Is there a gap in a qutrit chain with the moves 01 ↔ 10 and 02 ↔ 20?

Each site of an infinite chain has the states |0⟩, |1⟩, |2⟩, and H = Σhᵢ, where hᵢ acts on 2 consecutive sites as P₁ + P₂ + (1/2)P₃, with orthogonal projectors on
P₁: |01⟩ + 3|10⟩
P₂: |02⟩ − 2|20⟩
P₃: the span of |21⟩, |22⟩
Bound Δ, the infimum of the positive spectrum over all finite defects and domain walls between zero-energy states.

All bounds are rounded outwards (lower ones down, upper ones up). The percentage after “at least” comes from the printed bounds, and is rounded down.

The moves conserve the counts N(1) and N(2). Up to period 3, the repeating patterns on which no term acts are 0 and 1.

Upper bounds. H maps a finite defect in such patterns only to other shapes and positions of it, and any positive level among these is at least Δ (z is the Bloch phase per step, tried at ±1). A search of hundreds of defects for low levels gave these examples:
- …000 1 000… only hops, in steps of 1. On it 10H = 10 + 3z + 3z⁻¹. At z = −1 this is 2/5.
- …000 2 000… only hops, in steps of 1. On it 5H = 5 − 2z − 2z⁻¹. At z = 1 this is 1/5.

On 3 sites, h₁+h₂ splits the strings on which it acts into connected classes:
001 010 100 (and 1 more with this spectrum): [[1,3,0], [3,10,3], [0,3,9]]/10, eigenvalues 0, 7/10, 13/10
002 020 200: [[1,−2,0], [−2,5,−2], [0,−2,4]]/5, eigenvalues 0, 3/5, 7/5
012 102 120: [[1,3,0], [3,11,−4], [0,−4,8]]/10, characteristic polynomial x(50x² − 100x + 41), eigenvalues 0, (10 − 3√2)/10, (10 + 3√2)/10
021 201 210: [[7,−4,0], [−4,9,3], [0,3,14]]/10, characteristic polynomial 200x³ − 600x² + 524x − 119, eigenvalues 0.353, 1.07, 1.58
022 202 220: [[7,−4,0], [−4,10,−4], [0,−4,13]]/10, characteristic polynomial (x − 1)(100x² − 200x + 59), eigenvalues (10 − √41)/10, 1, (10 + √41)/10
121 (and 3 more with this spectrum): 1/2
221 (and 1 more with this spectrum): 1

Lower bounds. Let εₘ be the least nonzero level of m consecutive terms with open ends. Terms more than 1 apart commute, so their products are ≥ 0, and ‖h‖ ≤ 1. Squaring the block and adding its translates, as Knabe did, then gives Δ ≥ (mεₘ − 1)/(m − 1). Gosset and Mozgunov's weights j(m + 1 − j) on the terms give (ε₇ − 1/12) at m = 7. A semidefinite program also finds a γ for which H² − γH splits into positive m-term pieces and positive distant products, so Δ ≥ γ.
m | largest matrix | εₘ ≥ | in the class of | Knabe | Gosset–Mozgunov | unknowns in the program | γ | seconds
2 | 3 | 0.3529 | 021 | none | none | 4 | 0.199999 | 0.04
3 | 6 | 0.2962 | 0021 | none | none | – | not run | 0.02
4 | 10 | 0.2675 | 00021 | 7/300 | 9/112 | – | not run | 0.04
5 | 20 | 0.2506 | 000021 | 0.0632 | 0.117 | – | not run | 0.09
6 | 35 | 0.2396 | 0000021 | 0.0875 | 0.137 | – | not run | 0.2
7 | 70 | 0.2320 | 00000021 | 0.104 | 0.148 | – | not run | 0.7

A short certificate, checked exactly, is M = {h₁,h₂} + ΣᵢΣ_P aᵢ(P) g(P) Pᵢ ≥ 0, where h = Σg(P) P:
projector | g | a₁, a₂ | g − Σa
P₁ | 1 | 1/2, 3/10 | 1/5
P₂ | 1 | 2/5, 2/5 | 1/5
P₃ | 1/2 | 0, 3/10 | 1/5
The anticommutators have total weight 1 at distance 1, as in H², and farther terms commute and have products ≥ 0. So the translates of M add up to at most H² − (1/5)H, and Δ ≥ 1/5. On each class of connected states on which a term acts, M is
001 010 100 (and 1 more with this spectrum): [[3,12,9], [12,50,42], [9,42,45]]/100, characteristic polynomial x(5000x² − 4900x + 273), eigenvalues 0, 0.0593, 0.921
002 020 200: [[2,−6,4], [−6,18,−12], [4,−12,8]]/25, eigenvalues 0 (×2), 28/25
012 102 120: [[5,21,−12], [21,89,−52], [−12,−52,32]]/100, characteristic polynomial x(2500x² − 3150x + 41), eigenvalues 0, 0.0132, 1.25
021 201 210: [[43,−40,−12], [−40,51,48], [−12,48,117]]/100, eigenvalues 0.0101, 0.592, 1.51
022 202 220: [[43,−44,16], [−44,72,−68], [16,−68,112]]/100, characteristic polynomial 2500x³ − 5675x² + 2290x − 21, eigenvalues 0.00939, 0.512, 1.75
121 (and 1 more with this spectrum): 3/20
211 (and 1 more with this spectrum): 0
221 (and 1 more with this spectrum): 13/20

The certificate meets the last defect's level, so Δ = 1/5 exactly. The level ε₇ exceeds Δ by at least 16%.